CO₃²⁹⁺ as an irregular planar cluster: a lower bound from the local energy of a combination of Slater functions

An electron moves around these fixed nuclei, with positions (x, y, z) in bohr:
  1: charge 6 at (−0.36, 0.01, 0)
  2: charge 8 at (−0.09, −0.16, 0)
  3: charge 8 at (−0.04, 0.15, 0)
  4: charge 8 at (0.28, −0.01, 0)
E is the ground-state energy. In atomic units, without the constant repulsion between the nuclei, H = −∇²/2 + V, where V is the sum over the nuclei of −(charge)/(distance from the nucleus). Write Δ for ∇².
A variational calculation with many Gaussians gives E ≈ −105.81 (computed). The task is to prove a lower bound without a basis set.

Terms that are alike share a coefficient, and are written as sums:
  Σ is over all the nuclei
  Σ_B is over nucleus 2
  Σ_D is over nucleus 4
  Σ_K is over the pair (1, 2), 0.32 apart
  Σ_L is over the pair (2, 3), 0.31 apart
  Σ_M is over the pair (1, 3), 0.35 apart
  Σ_N is over the pair (3, 4), 0.36 apart
  Σ_O is over the pair (2, 4), 0.40 apart
Inside a sum, a is the electron's distance from the first nucleus and b from the second. So |∇a| = 1 and Δa = 2/a, and c = ∇a·∇b is the cosine of the angle between the directions to the two nuclei. Also r² = x² + y² + z².

For a positive function P, which may have cusps but no kink across a surface, the local energy of φ = P is
  W = Hφ/φ = V − ΔP/(2P).
For any state ψ, integration by parts gives ⟨ψ|H − W|ψ⟩ = ∫|∇ψ − ψ∇φ/φ|²/2 ≥ 0, so E ≥ inf W (Barta's inequality). If P is a linear combination of fixed functions, W ≥ a given bound is one linear constraint on the coefficients for each point, so the best bound comes from linear programs, and needs no integrals. Only a few constraints are active. Adding a multiple of f to P changes W at the rate ((V − W)f − Δf/2)/P. The sum of these rates, weighted by the active constraints' Lagrange multipliers, is the rate at which the best bound starts to change, so it gives the coefficient's sign. The exception is an f that outgrows P far away, as a negative coefficient would then make P negative. Limits are for ε → 0⁺. Where W diverges, the constraint is that its leading coefficient is not negative, and the rates are those of that coefficient. The rates use the printed coefficients. Multipliers and optimized values are only computed. The multipliers add up to 1, apart from those where W diverges, and negligible ones are left out. “Proved” means that P > 0 and W ≥ the bound were verified for all configurations by interval arithmetic on boxes, with 1/r as a coordinate far away, and with each pole bounded through its coefficient. Proved bounds are rounded down, and the gaps and their percentages come from the bounds and E as printed.

Far away, W tends to −k²/2 if P falls off as exp(−kr), so the bound can only approach E if k ≤ √(−2E) ≈ 14.5. Start with equal orbitals on all the nuclei, P = Σ(exp(−12a)). At a nucleus, W has a pole with coefficient 12/P minus the charge. For one nucleus of each kind:
  nucleus 1: P ≈ 1.037, coefficient 5.572
  nucleus 2: P ≈ 1.053, coefficient 3.396
  nucleus 3: P ≈ 1.052, coefficient 3.407
  nucleus 4: P ≈ 1.022, coefficient 3.742
No pole is negative, and E ≥ −146 is proved, which leaves a gap of 40 to the computed E. W is lowest at (−0.09, 0, 0), 0.16 from nuclei 2 and 3, which is constraint (1).

Each new term comes from a scan of simple ones, with exponents and constants sized from the variational calculation. Every candidate in turn is added, with all the coefficients roughly optimized, and is set aside if that fails or makes them very large. One of the rest is picked by how close its bound comes to the computed E, with a penalty for a long formula. The other candidates shown are sampled afterwards, favouring those that gain, but leaving out any that beat it or nearly tie. Pairs of the candidates shown are tried too, though some may be skipped. A pair is kept only if it looks clearly better than those tried that include the term picked and have no tiny coefficient. The search also tries dropping a term that it added earlier. These tries are reported only when they are adopted.

Round 1. About 180 candidates are tried for a term βf, including these:
  f = Σ_O(b exp(−12a)), Δf = Σ_O((2/b − 24b/a + 144b − 24c) exp(−12a)). It outgrows P far away, so β ≥ 0.
  f = exp(−20√(0.1 + r²)), Δf = (400r²/(0.1 + r²) + 20r²/((0.1 + r²)√(0.1 + r²)) − 60/√(0.1 + r²)) exp(−20√(0.1 + r²)).
  f = Σ_D(exp(−20a)), Δf = Σ_D((400 − 40/a) exp(−20a)).
  f = Σ_K((a − b) exp(−12a)), Δf = Σ_K((2/a − 2/b − 48 + 24b/a + 144a − 144b + 24c) exp(−12a)).
  f = Σ_L((a + b) exp(−6a − 6b)), Δf = Σ_L((2/a + 2/b − 48 − 12a/b − 12b/a + 72a + 72b − 24c + 72ac + 72bc) exp(−6a − 6b)). It outgrows P far away, so β ≥ 0.
With all the coefficients optimized again:
  f | rate at (1) | best β | bound
  Σ_O(b exp(−12a)) | −0.30 | no gain (meaning under about 1% of what is left to gain)
  exp(−20√(0.1 + r²)) | 0.30 | 330 | −133
  Σ_D(exp(−20a)) | −0.25 | no gain
  Σ_K((a − b) exp(−12a)) | 1.4 | 2.0 | −145
  Σ_L((a + b) exp(−6a − 6b)) | 5.1 | 11 | −125
Keep Σ_L((a + b) exp(−6a − 6b)), so that P = Σ(exp(−12a)) + β Σ_L((a + b) exp(−6a − 6b)).
With β = 10, E ≥ −125.3 is proved, which leaves a gap of 19.
At the optimum, the active constraint is:
  (1) (−0.052, 0.064, 0), 0.087 from nucleus 3: multiplier 1

Round 2. About 180 candidates are tried for a term γf, including these:
  f = Σ_N(exp(−12a − 6b)), Δf = Σ_N((−24/a − 12/b + 180 + 144c) exp(−12a − 6b)).
  f = z² exp(−12√(0.1 + r²))/(0.1 + r²), Δf = (2/(0.1 + r²) − 84z²/((0.1 + r²)√(0.1 + r²)) − 14z²/(0.1 + r²)² + 144r²z²/(0.1 + r²)² + 60r²z²/((0.1 + r²)²√(0.1 + r²)) + 8r²z²/(0.1 + r²)³) exp(−12√(0.1 + r²)).
  f = Σ_L(a exp(−12b)), Δf = Σ_L((2/a − 24a/b + 144a − 24c) exp(−12b)).
  f = Σ_L(exp(−2.4a − 9.6b)), Δf = Σ_L((−4.8/a − 19.2/b + 5.76(17 + 8c)) exp(−2.4a − 9.6b)).
  f = Σ_M(b² exp(−12a)), Δf = Σ_M((6 − 24b²/a + 144b² − 48bc) exp(−12a)). It outgrows P far away, so γ ≥ 0.
With all the coefficients optimized again:
  f | rate at (1) | best γ | bound
  Σ_N(exp(−12a − 6b)) | 1.3 | no gain
  z² exp(−12√(0.1 + r²))/(0.1 + r²) | −0.20 | −19 | −121.8
  Σ_L(a exp(−12b)) | −4.4 | −0.94 | −123.6
  Σ_L(exp(−2.4a − 9.6b)) | 14 | 0.016 | −124.9
  Σ_M(b² exp(−12a)) | −0.11 | no gain
Keep z² exp(−12√(0.1 + r²))/(0.1 + r²), so that P = Σ(exp(−12a)) + β Σ_L((a + b) exp(−6a − 6b)) + γz² exp(−12√(0.1 + r²))/(0.1 + r²).
With γ = −20 and β = 11, E ≥ −121.9 is proved, which leaves a gap of 16.
At the optimum, the active constraints are:
  (1) (−0.086, −0.078, 0), 0.082 from nucleus 2: multiplier 0.92
  (2) (0.08, 0, 0.26), 0.32 from nucleus 3: multiplier 0.08

Round 3. About 170 candidates are tried for a term δf, including these:
  f = Σ_O((a² − b²) exp(−20a)), Δf = Σ_O((−120a + 40b²/a + 400a² − 400b² + 80bc) exp(−20a)).
  f = Σ_L(a exp(−12b)).
  f = Σ_L(exp(−12b)/(0.5 + a)), Δf = Σ_L((−24/(b(0.5 + a)) + 144/(0.5 + a) − 2/(a(0.5 + a)²) + 24c/(0.5 + a)² + 2/(0.5 + a)³) exp(−12b)).
  f = Σ_L(exp(−12b)/(0.2 + a)), Δf = Σ_L((−24/(b(0.2 + a)) + 144/(0.2 + a) − 2/(a(0.2 + a)²) + 24c/(0.2 + a)² + 2/(0.2 + a)³) exp(−12b)).
With all the coefficients optimized again:
  f | rates at (1), (2) | weighted sum | best δ | bound
  Σ_O((a² − b²) exp(−20a)) | 1.5, 0.057 | 1.4 | 0.54 | −121.4
  Σ_L(a exp(−12b)) | −1.8, 0.76 | −1.6 | −1.2 | −119.8
  Σ_L(exp(−12b)/(0.5 + a)) | −3.6, −0.53 | −3.4 | no gain
  Σ_L(exp(−12b)/(0.2 + a)) | −0.031, −2.1 | −0.20 | no gain
Keep Σ_L(a exp(−12b)), so that P = Σ(exp(−12a)) + β Σ_L((a + b) exp(−6a − 6b)) + γz² exp(−12√(0.1 + r²))/(0.1 + r²) + δ Σ_L(a exp(−12b)).
With δ = −1.2, γ = −13.9 and β = 8.3, E ≥ −120.2 is proved, which leaves a gap of 14.

Round 4. So far k = 12. Try other values in P = Σ(exp(−ka)) + β Σ_L((a + b) exp(−0.5ka − 0.5kb)) + γz² exp(−k√(0.1 + r²))/(0.1 + r²) + δ Σ_L(a exp(−kb)), optimizing the coefficients for each:
  k = 10: −126.1
  k = 11: −122.9
  k = 12: −119.8
  k = 13: −122.5
  k = 14: −126.5
So k stays at 12.

Round 5. About 170 candidates are tried for a term ηf, including these:
  f = y² exp(−12√(0.1 + r²))/(0.1 + r²), Δf = (2/(0.1 + r²) − 84y²/((0.1 + r²)√(0.1 + r²)) − 14y²/(0.1 + r²)² + 144r²y²/(0.1 + r²)² + 60r²y²/((0.1 + r²)²√(0.1 + r²)) + 8r²y²/(0.1 + r²)³) exp(−12√(0.1 + r²)).
  f = Σ_O((a + b) exp(−6a − 6b)), Δf = Σ_O((2/a + 2/b − 48 − 12a/b − 12b/a + 72a + 72b − 24c + 72ac + 72bc) exp(−6a − 6b)).
  f = Σ_L((a − b)² exp(−6a − 6b)), Δf = Σ_L((4(a − b)/a − 12(a − b)²/a − 4(a − b)/b − 12(a − b)²/b + 4(1 − c) + 72(1 + c)(a − b)²) exp(−6a − 6b)).
  f = Σ_B(a³ exp(−12a)), Δf = Σ_B((12a − 96a² + 144a³) exp(−12a)). It outgrows P far away, so η ≥ 0.
  f = Σ_L((b − a) exp(−12b)), Δf = Σ_L((−2/a + 2/b − 48 + 24a/b − 144a + 144b + 24c) exp(−12b)).
  f = Σ_L(exp(−12a)/(0.2 + b)), Δf = Σ_L((−24/(a(0.2 + b)) + 144/(0.2 + b) − 2/(b(0.2 + b)²) + 24c/(0.2 + b)² + 2/(0.2 + b)³) exp(−12a)).
With all the coefficients optimized again:
  f | best η | bound
  y² exp(−12√(0.1 + r²))/(0.1 + r²) | −13 | −118.4
  Σ_O((a + b) exp(−6a − 6b)) | 3.9 | −119.5
  Σ_L((a − b)² exp(−6a − 6b)) | −4.1 | −119.6
  Σ_B(a³ exp(−12a)) | no gain
  Σ_L((b − a) exp(−12b)) | −1.7 | −119.0
  Σ_L(exp(−12a)/(0.2 + b)) | 0.013 | −119.7
Keep y² exp(−12√(0.1 + r²))/(0.1 + r²), so that P = Σ(exp(−12a)) + β Σ_L((a + b) exp(−6a − 6b)) + γz² exp(−12√(0.1 + r²))/(0.1 + r²) + δ Σ_L(a exp(−12b)) + ηy² exp(−12√(0.1 + r²))/(0.1 + r²).
With η = −12, δ = −1.3, γ = −15 and β = 8.6, E ≥ −118.7 is proved, which leaves a gap of 13.

Round 6. About 170 candidates are tried for a term ζf, including these:
  f = Σ_L(b exp(−12a)), Δf = Σ_L((2/b − 24b/a + 144b − 24c) exp(−12a)).
  f = Σ_M(exp(−10a − 10b)), Δf = Σ_M((−20/a − 20/b + 200 + 200c) exp(−10a − 10b)).
  f = Σ_B(a² exp(−40a)), Δf = Σ_B((6 − 240a + 1600a²) exp(−40a)).
  f = Σ_L(exp(−6a − 6b)), Δf = Σ_L((−12/a − 12/b + 72 + 72c) exp(−6a − 6b)).
With all the coefficients optimized again:
  f | best ζ | bound
  Σ_L(b exp(−12a)) | −0.97 | −116.4
  Σ_M(exp(−10a − 10b)) | −0.75 | −118.0
  Σ_B(a² exp(−40a)) | 70 | −117.0
  Σ_L(exp(−6a − 6b)) | 0.59 | −116.8
Keep Σ_L(b exp(−12a)), so that P = Σ(exp(−12a)) + β Σ_L((a + b) exp(−6a − 6b)) + γz² exp(−12√(0.1 + r²))/(0.1 + r²) + δ Σ_L(a exp(−12b)) + ηy² exp(−12√(0.1 + r²))/(0.1 + r²) + ζ Σ_L(b exp(−12a)).
With ζ = −1, η = −13, δ = −1, γ = −17 and β = 10, E ≥ −116.6 is proved, which leaves a gap of 11.

In all, P = Σ(exp(−12a)) + 10 Σ_L((a + b) exp(−6a − 6b)) − 17z² exp(−12√(0.1 + r²))/(0.1 + r²) − Σ_L(a exp(−12b)) − 13y² exp(−12√(0.1 + r²))/(0.1 + r²) − Σ_L(b exp(−12a))
gives E ≥ −116.6. The gap is 10% of the binding energy, −E.